Ground-state bootstrap of coupled anharmonic modes

On the whole of ℝ², with ħ = 1, H = ½(p_x² + p_y²) + V and
  V = 0.5x² + 0.5x⁴ + 0.1y⁴ + 2x²y² − 0.1xy.
Bound the ground energy E₀ on both sides.

Bounds, including derived ones, are rounded outwards (lower ones down, upper ones up). Widths, growth factors and percentages come from the printed numbers, and keep two significant digits.

The ground state is invariant under (x, y) → (−x, −y). The partial derivatives of V are
  V_x = 2x³ + 4xy² + x − 0.1y
  V_y = 4x²y + 0.4y³ − 0.1x
Stationarity, ⟨[H, O]⟩ = 0, gives
  O = xp_x: ⟨p_x²⟩ = 2⟨x⁴⟩ + 4⟨x²y²⟩ + ⟨x²⟩ − 0.1⟨xy⟩
  O = yp_y: ⟨p_y²⟩ = 4⟨x²y²⟩ + 0.4⟨y⁴⟩ − 0.1⟨xy⟩
  O = xp_y − yp_x: 2⟨x³y⟩ − 3.6⟨xy³⟩ − 0.1⟨x²⟩ − ⟨xy⟩ + 0.1⟨y²⟩ = 0
So E₀ = ⟨ε⟩, with ε = 1.5x⁴ + 6x²y² + 0.3y⁴ + x² − 0.2xy.

Every state has ⟨O†O⟩ ≥ 0, and the ground state also has ⟨O†[H, O]⟩ ≥ 0, as O cannot lower its energy. For O = ∂_x + W, with a polynomial W, these are ⟨P⟩ ≥ 0 and ⟨N⟩ ≥ 0, where
  P = xV_x + W² − W_x, N = ½V_xx − 2WV_x + 0.5|∇W|², and likewise in the other variables.

From below:
  O = ∂_x + 1.5x: P₁ = 2x⁴ + 4x²y² + 3.25x² − 0.1xy − 1.5
  O = ∂_y + 0.8y: P₂ = 4x²y² + 0.4y⁴ − 0.1xy + 0.64y² − 0.8
  ε − 0.5P₁ − 0.5P₂ = 0.5x⁴ + 2x²y² + 0.1y⁴ − 0.625x² − 0.1xy − 0.32y² + 1.15
This equals 0.88 + vᵀGv, where the positive pivots of G's Gaussian elimination show that it is a sum of squares:
  v = (y², xy, x², 1), G = [0.1, 0, 0.2, −0.16; 0, 1.6, 0, −0.05; 0.2, 0, 0.5, −0.3125; −0.16, −0.05, −0.3125, 0.27], pivots ≈ 0.10, 1.6, 0.10, 0.012
Hence E₀ ≥ 0.88.

From above:
  O = ∂_x + 2.9x: N₃ = −11.6x⁴ − 23.2x²y² − 2.8x² + 0.58xy + 2y² + 4.705
  O = ∂_y + 1.8y: N₄ = −14.4x²y² − 1.44y⁴ + 2x² + 0.36xy + 0.6y² + 1.62
  −ε − 0.18N₃ − 0.3N₄ = 0.588x⁴ + 2.496x²y² + 0.132y⁴ − 1.096x² − 0.0124xy − 0.54y² − 1.3329
This equals −1.9 + vᵀGv:
  v = (y², xy, x², 1), G = [0.132, 0, 0.27, −0.27; 0, 1.956, 0, −0.0062; 0.27, 0, 0.588, −0.548; −0.27, −0.0062, −0.548, 0.5671], pivots ≈ 0.13, 2.0, 0.036, 0.014
Hence E₀ ≤ 1.9.

Give weight 1 to x and y and weight 2 to each momentum. Both conditions, for all O up to a total weight, and stationarity, for products of two such O, form a semidefinite program in the moments. Its least and greatest ⟨H⟩ bound E₀, and its duals are checked exactly. The width between the bounds is relative to the zero-point energy, E₀ − min V ≈ 1.26.

constraints | free moments | lower | upper | width | seconds
⟨V⟩ with position moments only | 8 | −0.0001 | none | — | 0.02
weight 2, without ⟨O†[H, O]⟩ ≥ 0 | 7 | 0.92 | none | — | 0.02
weight 2 (8 operators) | 7 | 0.92 | 1.87 | 0.75 | 0.05
weight 3 (16 operators) | 15 | 1.2541 | 1.294 | 0.032 | 0.07
weight 4 (30 operators) | 24 | 1.257330 | 1.25791 | 4.6×10⁻⁴ | 0.2
weight 5 (50 operators) | 39 | 1.25734797 | 1.25734901 | 8.3×10⁻⁷ | 0.5
weight 6 (80 operators) | 55 | 1.25734804 | 1.25734806 | 1.6×10⁻⁸ | 2

Trial states give E₀ ≤ 1.276 (Hartree product) and E₀ ≤ 1.25734805 (44 oscillator states a variable). The bootstrap's upper bound passes the first at weight 4.

With constraints left out at weight 4, each bound's distance from the opposite end of the best interval, [1.25734804, 1.25734805], grows by the factor in brackets:

restriction | lower | upper
no O above weight 2 mixes variables | 1.240 (×960) | 1.336 (×140)
⟨O†O⟩ only without momenta | 1.03 (×13000) | 1.348 (×160)
⟨O†[H, O]⟩ ≥ 0 only to weight 3, stationarity kept | 1.2541 (×180) | 1.294 (×65)
⟨O†O⟩ only to weight 3 | 1.2547 (×150) | 1.270 (×23)
no O of weight 4 acts on y | 1.2563 (×58) | 1.287 (×53)

The same constraints bound other means. The further columns are uncertified.

mean of | certified at weight 4 | a loose optimum at weight 2, without ⟨O†[H, O]⟩ ≥ 0 | Hartree product state
x² | [0.25445, 0.25498] | 0.33 | 0.25
y² | [0.4318, 0.4331] | 0.67 | 0.41
xy | [0.00472, 0.00537] | 0.012 | 0 within 10⁻⁴
x⁴ | [0.18760, 0.18818] | 0.21 | 0.18
p_x² | [1.00209, 1.00256] | 0.75 | 1.01

O = 0.03x + y − 0.1x²y − 0.01xy² has zero mean, ⟨O[H, O]⟩ ≤ 0.4777 and ⟨O²⟩ ≥ 0.4141, so E₁ − E₀ ≤ 1.154 (diagonalization gives 1.149). The variance of y is at least 0.431, so the dipole sum rule makes its polarizability at least 4 × 0.431² ≥ 0.743. A Gaussian with variances 0.25 and 0.41 gives E₀ ≤ 1.2791, above the best upper bound by 1.7% of the zero-point energy.